The order of the low levels of BeH₃⁵⁺ (square, R = 1.25 bohr)

Two electrons move in the continuum around fixed nuclei: Be, H(1), H(2) and H(3) go round a square of side R, where R = 1.25. In atomic units Ĥ = h₁ + h₂ + 1/r₁₂, with h = −∇²/2 − 4/r_Be − 1/r_H(1) − 1/r_H(2) − 1/r_H(3). Energies omit the nuclear repulsion, 2·1/1.25 + 2·4/1.25 + 1/1.768 + 4/1.768 ≈ 10.828. The point group is C2v, with Be at (0, 0, 0.51), H(1) at (0, 0.88, −0.38), H(2) at (0, 0, −1.26) and H(3) at (0, −0.88, −0.38). Levels are numbered 1¹A₁, 2¹A₁, … in each sector. How much of their order can be proved?

Bounds are rounded outwards (lower ones down, upper ones up). Gaps come from the printed numbers.

The states of h below −1.95 are counted by the eigenvalues above 1 of its Birman–Schwinger kernel. Expanding that in 1540 Sturmians, with a bound on the rest, shows that eigenvalue number 14 is at most 0.969, so there are only 13: 6×a₁ + 3×b₂ + 3×b₁ + a₂. Gaussian orbitals |i⟩ approximate those, and 4×a₁ + 2×b₂ + 2×b₁ more allow for correlation. Bounds on their residuals prove h ≥ Σ eᵢ|i⟩⟨i| − 1.95(1 − P), where P projects on all 21. These are the main ones used below, with their radius about the centre of charge, their mean inverse distance from each kind of centre (which shows where they sit) and their e:

orbital | √⟨r²⟩ | ⟨1/r_Be⟩ | ⟨1/r_H(1)⟩ | ⟨1/r_H(2)⟩ | e
1a₁ | 0.650 | 3.99 | 0.81 | 0.57 | −10.182
2a₁ | 1.06 | 1.05 | 1.09 | 1.06 | −4.954
1b₂ | 1.17 | 1.02 | 1.07 | 0.64 | −4.364
1b₁ | 1.22 | 1.09 | 0.72 | 0.58 | −3.901
3a₁ | 1.6 | 1.10 | 0.59 | 0.44 | −3.496
4a₁ | 1.6 | 0.77 | 0.75 | 1.28 | −3.073
2b₂ | 1.6 | 0.80 | 0.80 | 0.65 | −2.791

Without repulsion a configuration has its bare energy, the sum of its e. A state with an electron outside P is only known to lie above −10.182 − 1.95 = −12.132, a ceiling on every bound from these orbitals. Bazley's projection restores part of the repulsion: by Cauchy–Schwarz, 1/r₁₂ is at least the operator that is (Q r₁₂ Q)⁻¹ on a set Q of configurations and 0 elsewhere, so that replacement lowers every level. Here Q holds all 441 products, and the true Ĥ in the same space gives upper bounds (19 s). Each gap is relative to the level's distance below the one-electron ion at −10.180.

level | leading configuration (uncertified) | its bare energy | lower | upper | gap
1¹A₁ | (1a₁)² 98% | −10.182 − 10.182 = −20.364 | −18.251 | −18.014 | 3.0%
1³A₁ | 1a₁ 2a₁ 98% | −10.182 − 4.954 = −15.136 | −14.315 | −14.298 | 0.41%
2¹A₁ | 1a₁ 2a₁ 95% | −10.182 − 4.954 = −15.136 | −14.208 | −14.154 | 1.4%
1³B₂ | 1a₁ 1b₂ 98% | −10.182 − 4.364 = −14.546 | −13.676 | −13.653 | 0.66%
1¹B₂ | 1a₁ 1b₂ 96% | −10.182 − 4.364 = −14.546 | −13.610 | −13.565 | 1.3%
1³B₁ | 1a₁ 1b₁ 97% | −10.182 − 3.901 = −14.083 | −13.184 | −13.159 | 0.84%
1¹B₁ | 1a₁ 1b₁ 94% | −10.182 − 3.901 = −14.083 | −13.108 | −13.057 | 1.8%
2³A₁ | 1a₁ 3a₁ 94% | −10.182 − 3.496 = −13.678 | −12.875 | −12.832 | 1.6%
3¹A₁ | 1a₁ 3a₁ 89% | −10.182 − 3.496 = −13.678 | −12.791 | −12.686 | 4.2%
3³A₁ | 1a₁ 4a₁ 93% | −10.182 − 3.073 = −13.255 | −12.604 | −12.553 | 2.1%
4¹A₁ | 1a₁ 4a₁ 88% | −10.182 − 3.073 = −13.255 | −12.555 | −12.468 | 3.8%
2³B₂ | 1a₁ 2b₂ 98% | −10.182 − 2.791 = −12.973 | −12.289 | −12.235 | 2.6%
2¹B₂ | 1a₁ 2b₂ 95% | −10.182 − 2.791 = −12.973 | −12.257 | −12.179 | 3.9%

The same calculation puts every other level at −12.132 or above, so exactly 7·1 + 6·3 = 25 states lie lower, counting each level's spin and spatial degeneracy. The proved order is 1¹A₁ < 1³A₁ < 2¹A₁ < 1³B₂ < 1¹B₂ < 1³B₁ < 1¹B₁ < 2³A₁ < 3¹A₁ < {3³A₁, 4¹A₁} < {2³B₂, 2¹B₂}, with overlapping enclosures in braces.

Separate Temple–Lehmann bounds with correlated Gaussians narrow 1¹A₁ to [−18.0291977, −18.0291611], 1³A₁ to [−14.301522, −14.301357], 2¹A₁ to [−14.16314, −14.16266] and 1³B₂ to [−13.656858, −13.656704].

Where one configuration makes up at least half of both a triplet and a singlet of the same symmetry, the best of these enclosures test Hund's rule. The means are those of the pure configuration in each spin:

configuration | levels | ⟨r₁₂⟩ | ⟨1/r₁₂⟩ | singlet − triplet | lower level
1a₁ 2a₁ | 1³A₁, 2¹A₁ | 1.34, 1.28 | 0.870, 1.05 | [0.138217, 0.138862] | triplet
1a₁ 1b₂ | 1³B₂, 1¹B₂ | 1.26, 1.19 | 0.932, 1.07 | [0.046704, 0.091858] | triplet
1a₁ 1b₁ | 1³B₁, 1¹B₁ | 1.23, 1.15 | 0.974, 1.14 | [0.051, 0.127] | triplet
1a₁ 3a₁ | 2³A₁, 3¹A₁ | 1.35, 1.31 | 0.880, 1.06 | [0.041, 0.189] | triplet
1a₁ 4a₁ | 3³A₁, 4¹A₁ | 1.80, 1.78 | 0.689, 0.774 | [−0.002, 0.136] | undecided
1a₁ 2b₂ | 2³B₂, 2¹B₂ | 1.65, 1.62 | 0.743, 0.811 | [−0.022, 0.110] | undecided